Temple and Schur bounds for Cu₄Ni as a strip of 3 edge-sharing triangles

Sites 1, 2, 4, 5 are Cu²⁺ (s = 1/2); site 3 is Ni²⁺ (s = 1). H = Σ J Sᵢ·Sⱼ over 7 bonds (model values, cm⁻¹):
J = 110 on 1–2
J = 100 on 4–5
J = 20 on 1–3, 2–3, 3–4
J = −20 on 2–4
J = 18 on 3–5
Bound E(S), the lowest energy of total spin S, and find the ground state's spin.

Bounds are rounded outwards (lower ones down, upper ones up), and the terms of Schur's sum are rounded up. Errors and differences come from the printed numbers.

With S(…) summing spins, H is H₀ = 110 S₁·S₂ + 100 S₄·S₅ + 20 S(1,2,4,5)·S₃ plus V = −20 S₂·S₄ − 2 S₃·S₅. If S(1,2), S(4,5) and S(1,2,4,5) have spins a, b and c, H₀ has Kambe's levels ε = 55 a(a+1) + 50 b(b+1) − 10 c(c+1) + 10 S(S+1) − 177.5. Piece by piece,
  −20 S₂·S₄ ≥ −20×(1/2)×(1/2) = −5
  −2 S₃·S₅ ≥ −2×1×(1/2) = −1
So V ≥ −5 − 1 = −6.

By Weyl, a sector's nth level is at least its nth ε − 6; ρ is this bound for n = 2. Its first Kambe state has ⟨H⟩ = η ≥ E, where each bond of V adds J × projection factors × the dot product of the groups it joins. V's squared elements w to other states follow from 6j symbols, and only nonzero ones are listed. Temple gives E ≥ η − Σw/(ρ − η) if η < ρ. The Schur complement gives E ≥ L if L < ρ and Σ w/(ε − 6 − L) ≤ η − L.

S = 1, 6 multiplets: (a, b, c) = (0, 0, 0) at ε = −157.5, (0, 1, 1) at −77.5, (1, 0, 1) at −67.5, (1, 1, 2) at −7.5, …
  η = −157.5 + 0 + 0 = −157.5, and ρ = −83.5.
  To (0, 1, 1) at −77.5: w = 2²×1/2 = 2
  To (1, 1, 0) at 52.5: w = 20²×3/16 = 75
  Temple: E ≥ −157.5 − 77/74 ≥ −158.541.
  Schur: L = −157.894 works, as 2/74.394 + 75/204.394 ≤ 0.0269 + 0.367 = 0.3939 ≤ 0.394.

S = 0, 3 multiplets: (a, b, c) = (0, 1, 1) at ε = −97.5, (1, 0, 1) at −87.5, (1, 1, 1) at 12.5.
  η = −97.5 + 0 − 2×(1/2)×(−2) = −95.5, and ρ = −93.5.
  To (1, 0, 1) at −87.5: w = 20²×1/16 = 25
  To (1, 1, 1) at 12.5: w = 20²×1/8 = 50
  Temple: E ≥ −95.5 − 75/2 ≥ −133.000, worse than Weyl's −103.5.
  Schur: L = −99.886 works, as 25/6.386 + 50/106.386 ≤ 3.9149 + 0.47 = 4.3849 ≤ 4.386.

Diagonalization certifies −157.8653 ≤ E(1) ≤ −157.8652. Errors from that upper end, relative to η − E ≈ −157.5 + 157.8652 = 0.3652, with Schur and Ritz keeping the lowest Kambe states exactly:
  Weyl: ≥ −163.5 (1543%)
  Temple: ≥ −158.541 (185%)
  1 state: ≥ −157.894 (7.9%), ≤ −157.5 (100%)
  2 states: ≥ −157.892 (7.3%), ≤ −157.524 (93%)
  3 states: ≥ −157.892 (7.3%), ≤ −157.524 (93%)
  5 states: ≥ −157.892 (7.3%), ≤ −157.524 (93%)
Second-order perturbation theory, −157.5 − 2/80 − 75/210 ≈ −157.882, is too low by 4.6% of η − E.

For other spins Weyl gives E(2) ≥ −43.5 from (0, 1, 1), E(3) ≥ 86.5 from (1, 1, 2). So S = 1 is lowest, by between −99.886 + 157.8652 = 57.9792 and −95.5 + 157.8653 = 62.3653 cm⁻¹.